A ground-state bootstrap for a spin-½ chain with XX, XZ and YY terms

Each site n ∈ ℤ has a spin ½, with Pauli matrices Xₙ, Yₙ, Zₙ, and

H = Σₙ [XₙXₙ₊₁ + 0.5 XₙZₙ₊₁ − 0.5 YₙYₙ₊₁].

Without a trial state, bound ⟨XₙZₙ₊₂⟩ and the energy per site, e, in every translation-invariant ground state.

Bounds are rounded outwards (lower ones down, upper ones up). Widths and percentages come from the printed bounds.

A ground state is stationary and no local operator A can lower its energy, so ⟨[H, A]⟩ = 0 and ⟨A†[H, A]⟩ ≥ 0. Here

[H, Xₙ] = 2i(0.5Xₙ₋₁Yₙ + 0.5Yₙ₋₁Zₙ + 0.5ZₙYₙ₊₁),
[H, Yₙ] = 2i(−0.5Xₙ₋₁Xₙ + Xₙ₋₁Zₙ + ZₙXₙ₊₁ + 0.5ZₙZₙ₊₁),
[H, Zₙ] = 2i(−Xₙ₋₁Yₙ − 0.5Yₙ₋₁Xₙ − 0.5XₙYₙ₊₁ − YₙXₙ₊₁ − 0.5YₙZₙ₊₁).

A semidefinite program over locally translation-invariant density matrices on three spins gives only ⟨XₙZₙ₊₂⟩ ≥ −1. Each line adds one equation, or the real part of one inequality, rescaled and with its strings translated to the origin. It was picked for its gain and brevity, from up to 12 violated ones tried at that step. Its value at the previous optimum and the program's new bound follow. Any last steps that gained almost nothing are left out.
- A = 2Y₁ + iY₁Y₂ − 2iZ₁X₂: ⟨19X₁X₂ + 3X₁Z₂ − 4Y₁Y₂ + 2Z₁X₂ + Z₁Z₂ + 8X₁X₃ − 4X₁Z₃⟩ ≤ −8 (was 4.00), and now ⟨XₙZₙ₊₂⟩ ≥ −0.422.
- A = Z₁ − 2X₂ + 2iX₁Y₂: ⟨20X₁X₂ + 21X₁Z₂ − 22Y₁Y₂ − 12Z₁X₂ + 8Z₁Z₂ + 4Y₁Y₃⟩ ≤ −12 (was −6.83), and now ⟨XₙZₙ₊₂⟩ ≥ −0.397.

Starting afresh from ⟨XₙZₙ₊₂⟩ ≤ 1:
- A = Y₁ − iZ₁X₂ − iZ₁Z₂: ⟨13X₁X₂ + 6X₁Z₂ − 4Y₁Y₂ − 2Z₁X₂ − Z₁Z₂ + 4X₁X₃ + 4X₁Z₃⟩ ≤ −6 (was 4.00), and now ⟨XₙZₙ₊₂⟩ ≤ 0.645.
- A = 2X₁ − 2X₂ − iZ₁Y₂: ⟨9X₁Z₂ − 18Y₁Y₂ − 8Z₁Z₂ + 4Y₁Y₃⟩ ≤ −4 (was −0.49), and now ⟨XₙZₙ₊₂⟩ ≤ 0.632.
- A = 2Y₁ − 2iZ₁X₂ − iZ₁Z₂: ⟨19X₁X₂ + 7X₁Z₂ − 5Y₁Y₂ − 2Z₁X₂ − Z₁Z₂ + 8X₁X₃ + 4X₁Z₃⟩ ≤ −10 (was −8.96), and now ⟨XₙZₙ₊₂⟩ ≤ 0.565.
- A = 2Y₂ − 2iX₁Z₂ − iZ₁X₂: ⟨18X₁X₂ + 8X₁Z₂ − Y₁Y₂ − 4Z₁Z₂ + 8X₁X₃ + 4X₁Z₃ − 4Y₁Y₃⟩ ≤ −8 (was −7.58), and now ⟨XₙZₙ₊₂⟩ ≤ 0.559.

Starting afresh from e ≤ 1.150:
- A = Y₁ − iZ₁X₂: ⟨4X₁X₂ + X₁Z₂ − Y₁Y₂ + 2X₁X₃⟩ ≤ −2 (was 5.68), and now e ≤ 0.001.
- A = X₂ − 2iY₁Z₂ + 2iZ₁Y₂: ⟨28X₁X₂ + 17X₁Z₂ − 18Y₁Y₂ − 4Z₁X₂ − 8Z₁Z₂ − 32X₁X₃ − 8X₁Z₃ + 4Y₁Y₃⟩ ≤ −4 (was 32.62), and now e ≤ −0.327.
- A = X₁X₂ − Y₁Y₂ − Z₁Z₂: ⟨4X₁X₂ + 3X₁Z₂ − 2Y₁Y₂ + Z₁X₂ − 4X₁X₃ − 2Y₁Y₃⟩ ≤ 0 (was 2.22), and now e ≤ −0.355.

The state may be averaged over complex conjugation and over the Pauli strings that commute with H, which settles many equations. With the remaining ones that fit the window (for single strings A within it), and the inequalities of all A on k adjacent spins, the bounds are as follows. Widths are those of e, relative to the estimate |e| ≈ 1.13316 from the trial state below.

spins | k | equations | ⟨XₙZₙ₊₂⟩ | e | width / |e| | time
3 | 2 | 1 | −0.328 to 0.447 | −1.195 to −0.539 | 58% | 0.07 s
4 | 3 | 14 | −0.030 to 0.258 | −1.195 to −0.772 | 37% | 0.3 s
5 | 3 | 40 | 0.010 to 0.231 | −1.150 to −0.817 | 29% | 0.4 s
6 | 3 | 200 | 0.035 to 0.217 | −1.150 to −0.859 | 26% | 8 s

A matrix-product state of bond dimension 32 has ⟨XₙZₙ₊₂⟩ = 0.1908 and proves e ≤ −1.13316. On six spins:

conditions | ⟨XₙZₙ₊₂⟩
equations only | −0.481 to 0.436
equations, k = 1 | −0.446 to 0.436
equations, k = 2 | −0.060 to 0.325
equations, k = 3 | 0.035 to 0.217
e ≤ −1.13316 only | 0.093 to 0.275
equations, k = 3, e ≤ −1.13316 | 0.167 to 0.199

On six spins positivity alone gives e ≥ −1.150, and commutators add nothing to these digits. Without a trial state, the best bounds are 0.035 ≤ ⟨XₙZₙ₊₂⟩ ≤ 0.217 and −1.150 ≤ e ≤ −0.859. They come from the first table's row for six spins. The programs' certificates are not printed.